What does it cost to align the spins of Am³⁸⁺?

The americium ion Am³⁸⁺ has 57 electrons and a fixed nucleus, with H = Σᵢ(−½∇ᵢ² − 95/rᵢ) + W (continuum, nonrelativistic, atomic units), where W sums 1/rᵢⱼ over 1596 pairs. Bound the lowest energy E(S) at total spin S = 1/2, 9/2, 17/2, 27/2, 35/2, 43/2, 47/2, 55/2 and 57/2, and compare it with the ground state's, E₀.

Bounds, including those on the percentage cost of full polarization, are rounded outwards (lower ones down, upper ones up). Gaps and percentages come from the printed numbers.

The Hartree–Fock determinant [Kr] 4d¹⁰ 4f¹¹ ⁴I° gives E₀ ≤ −26943. A multiplet of spin S or more has a component with 57/2 + S electrons up and 57/2 − S down, which fill levels separately. Without W, shell n holds n² of each at −4512.5/n²:

S | up, by shell | down, by shell | Σ 1/(2n²) | E(S) ≥
1/2 | 1 + 4 + 9 + 15 | 1 + 4 + 9 + 14 | 125/32 | −35254
9/2 | 1 + 4 + 9 + 16 + 3 | 1 + 4 + 9 + 10 | 1549/400 | −34950
17/2 | 1 + 4 + 9 + 16 + 7 | 1 + 4 + 9 + 6 | 1531/400 | −34544
27/2 | 1 + 4 + 9 + 16 + 12 | 1 + 4 + 9 + 1 | 3017/800 | −34036
35/2 | 1 + 4 + 9 + 16 + 16 | 1 + 4 + 6 | 274/75 | −32972
43/2 | 1 + 4 + 9 + 16 + 20 | 1 + 4 + 2 | 158/45 | −31688
47/2 | 1 + 4 + 9 + 16 + 22 | 1 + 4 | 86/25 | −31046
55/2 | 1 + 4 + 9 + 16 + 25 + 1 | 1 | 217/72 | −27201
57/2 | 1 + 4 + 9 + 16 + 25 + 2 | 0 | 91/36 | −22814

This already excludes S = 57/2 for the ground state. Smearing the 57 electrons to Gaussians of width s lowers their repulsion, and their difference from a screening charge (charges q shaped like exp(−r²/a²)) has a positive Coulomb energy. Dropping that square gives Onsager's inequality W ≥ Σᵢu(rᵢ) − D, with u(r) = maxₛ[Σq erf(r/√(a² + s²))/r − 1/(√(2π)s)] and D = ΣΣqq′/√(π(a² + a′²)). That leaves independent electrons, whose lowest levels we add up. In −½∇² − 95/r + u with no condition on the spin, (q, a) = (1.6, 0.015), (6.1, 0.043), (15.1, 0.11), (33.8, 0.27) gives D ≤ 7347.61 and, per electron, the lower bounds 1s² −4028.77, 2s² −751.15, 2p⁶ −731.14, 3s² −229.87, 3p⁶ −219.74, 3d¹⁰ −200.49, 4s² −93.51, 4p⁶ −88.66, 4d¹⁰ −79.52, 4f¹¹ −66.91, so E₀ ≥ −19979.95 − 7347.61 ≥ −27328.

Refitting the screening for each S, and taking a determinant of that spin, brackets each excitation energy:

S | determinant | E(S) ≤ | E(S) ≥ | E(S) − E₀
1/2 | [Kr] 4d¹⁰ 4f¹¹ | −26942 | −27328 | 0 to 386
9/2 | [Kr] 4d¹⁰ 4f⁸ 5s 5p² | −26891 | −27270 | 0 to 437
17/2 | [Kr] 4d⁷ 4f⁷ 5s 5p³ 5d³ | −26764 | −27133 | 0 to 564
27/2 | [Ar] 3d¹⁰ 4s² 4p³ 4d⁵ 4f⁷ 5s 5p³ 5d⁵ 5f³ | −26534 | −26887 | 56 to 794
35/2 | [Ar] 3d⁷ 4s 4p³ 4d⁵ 4f⁷ 5s 5p³ 5d⁵ 5f⁷ | −25964 | −26293 | 650 to 1364
43/2 | [Ne] 3s² 3p⁴ 3d⁵ 4s 4p³ 4d⁵ 4f⁷ 5s 5p³ 5d⁵ 5f⁷ 5g⁴ | −25186 | −25484 | 1459 to 2142
47/2 | [Ne] 3s 3p³ 3d⁵ 4s 4p³ 4d⁵ 4f⁷ 5s 5p³ 5d⁵ 5f⁷ 5g⁶ | −24758 | −25040 | 1903 to 2570
55/2 | 1s² 2s 2p³ 3s 3p³ 3d⁵ 4s 4p³ 4d⁵ 4f⁷ 5s 5p³ 5d⁵ 5f⁷ 5g⁹ 6s | −21721 | −21938 | 5005 to 5607
57/2 | 1s 2s 2p³ 3s 3p³ 3d⁵ 4s 4p³ 4d⁵ 4f⁷ 5s 5p³ 5d⁵ 5f⁷ 5g⁹ 6s 6p | −17613 | −17795 | 9148 to 9715

Here are the certificates for four of these rows. For S = 17/2, (q, a) = (2.3, 0.017), (8.3, 0.055), (20.7, 0.14), (25.5, 0.36) and D ≤ 6990.83 (the unrounded sum of self-energies near 124, 500, 1221, 721 and cross terms near 374, 381, 184, 1289, 656, 1542). For S = 27/2, (q, a) = (2.3, 0.017), (8.7, 0.056), (23.1, 0.15), (22.7, 0.43) and D ≤ 6709.92 (the unrounded sum of self-energies near 124, 539, 1419, 478 and cross terms near 386, 397, 137, 1416, 514, 1299). For S = 47/2, (q, a) = (2.1, 0.017), (8.5, 0.054), (15.7, 0.16), (30.6, 0.43) and D ≤ 5626.56 (the unrounded sum of self-energies near 103, 534, 615, 869 and cross terms near 356, 231, 168, 892, 677, 1182). For S = 57/2, (q, a) = (2, 0.026), (6, 0.074), (16.2, 0.18), (32.6, 0.44) and D ≤ 4653.03 (the unrounded sum of self-energies near 61.4, 194, 582, 964 and cross terms near 173, 201, 167, 564, 495, 1254). Lower bounds on the filled levels:

subshell | S = 17/2 | S = 27/2 | S = 47/2 | S = 57/2
1s | 1↑ 1↓ −4035.37 | 1↑ 1↓ −4043.54 | 1↑ 1↓ −4092.72 | 1↑ −4198.03
2s | 1↑ 1↓ −758.58 | 1↑ 1↓ −765.82 | 1↑ 1↓ −806.69 | 1↑ −860.30
2p | 3↑ 3↓ −738.61 | 3↑ 3↓ −746.04 | 3↑ 3↓ −788.56 | 3↑ −850.27
3s | 1↑ 1↓ −237.63 | 1↑ 1↓ −243.41 | 1↑ −268.45 | 1↑ −290.14
3p | 3↑ 3↓ −227.54 | 3↑ 3↓ −233.44 | 3↑ −259.92 | 3↑ −284.02
3d | 5↑ 5↓ −208.25 | 5↑ 5↓ −214.44 | 5↑ −244.45 | 5↑ −272.00
4s | 1↑ 1↓ −98.53 | 1↑ 1↓ −102.43 | 1↑ −112.68 | 1↑ −121.00
4p | 3↑ 3↓ −93.74 | 3↑ −97.70 | 3↑ −108.40 | 3↑ −117.42
4d | 5↑ 2↓ −84.80 | 5↑ −88.88 | 5↑ −100.64 | 5↑ −110.44
4f | 7↑ −72.86 | 7↑ −77.22 | 7↑ −90.73 | 7↑ −100.43
5s | 1↑ −51.78 | 1↑ −53.47 | 1↑ −57.06 | 1↑ −60.26
5p | 3↑ −49.50 | 3↑ −51.18 | 3↑ −54.87 | 3↑ −58.28
5d | 3↑ −45.32 | 5↑ −47.00 | 5↑ −50.90 | 5↑ −54.44
5f | empty | 3↑ −41.73 | 7↑ −45.79 | 7↑ −49.02
5g | empty | empty | 6↑ −39.86 | 9↑ −42.29
6s | empty | empty | empty | 1↑ −35.84
6p | empty | empty | empty | 1↑ −34.77

So E(17/2) ≥ −20141.92 − 6990.83 ≥ −27133, E(27/2) ≥ −20176.92 − 6709.92 ≥ −26887, E(47/2) ≥ −19412.69 − 5626.56 ≥ −25040 and E(57/2) ≥ −13141.47 − 4653.03 ≥ −17795. As −26887 > −26943, every ground state of Am³⁸⁺ has S ≤ 25/2. S = 17/2 is not excluded: its determinant is 179 above the best one, but its gap is 369. Between neighbouring rows the bounds prove E(27/2) < E(35/2), E(35/2) < E(43/2), E(43/2) < E(47/2), E(47/2) < E(55/2) and E(55/2) < E(57/2).

Each gap, split by evaluating the steps in the determinant, against its exchange energy X (uncertified):

S | gap | smearing loss | dropped square | the rest | X | gap/X
1/2 | 386 | 169 | 214 | 3 | 403 | 0.96
9/2 | 379 | 166 | 210 | 3 | 398 | 0.95
17/2 | 369 | 160 | 206 | 3 | 393 | 0.94
27/2 | 353 | 152 | 198 | 3 | 391 | 0.90
35/2 | 329 | 141 | 185 | 3 | 381 | 0.86
43/2 | 298 | 126 | 170 | 2 | 371 | 0.80
47/2 | 282 | 118 | 161 | 3 | 371 | 0.76
55/2 | 217 | 88 | 128 | 1 | 344 | 0.63
57/2 | 182 | 67 | 113 | 2 | 319 | 0.57

From S = 1/2 to 57/2 the antiparallel pairs, which no Fermi hole keeps apart, go from 812 to 0, and the smearing loss from 42% to 21% of X. Full polarization costs between 33.9% and 35.6% of the total binding energy.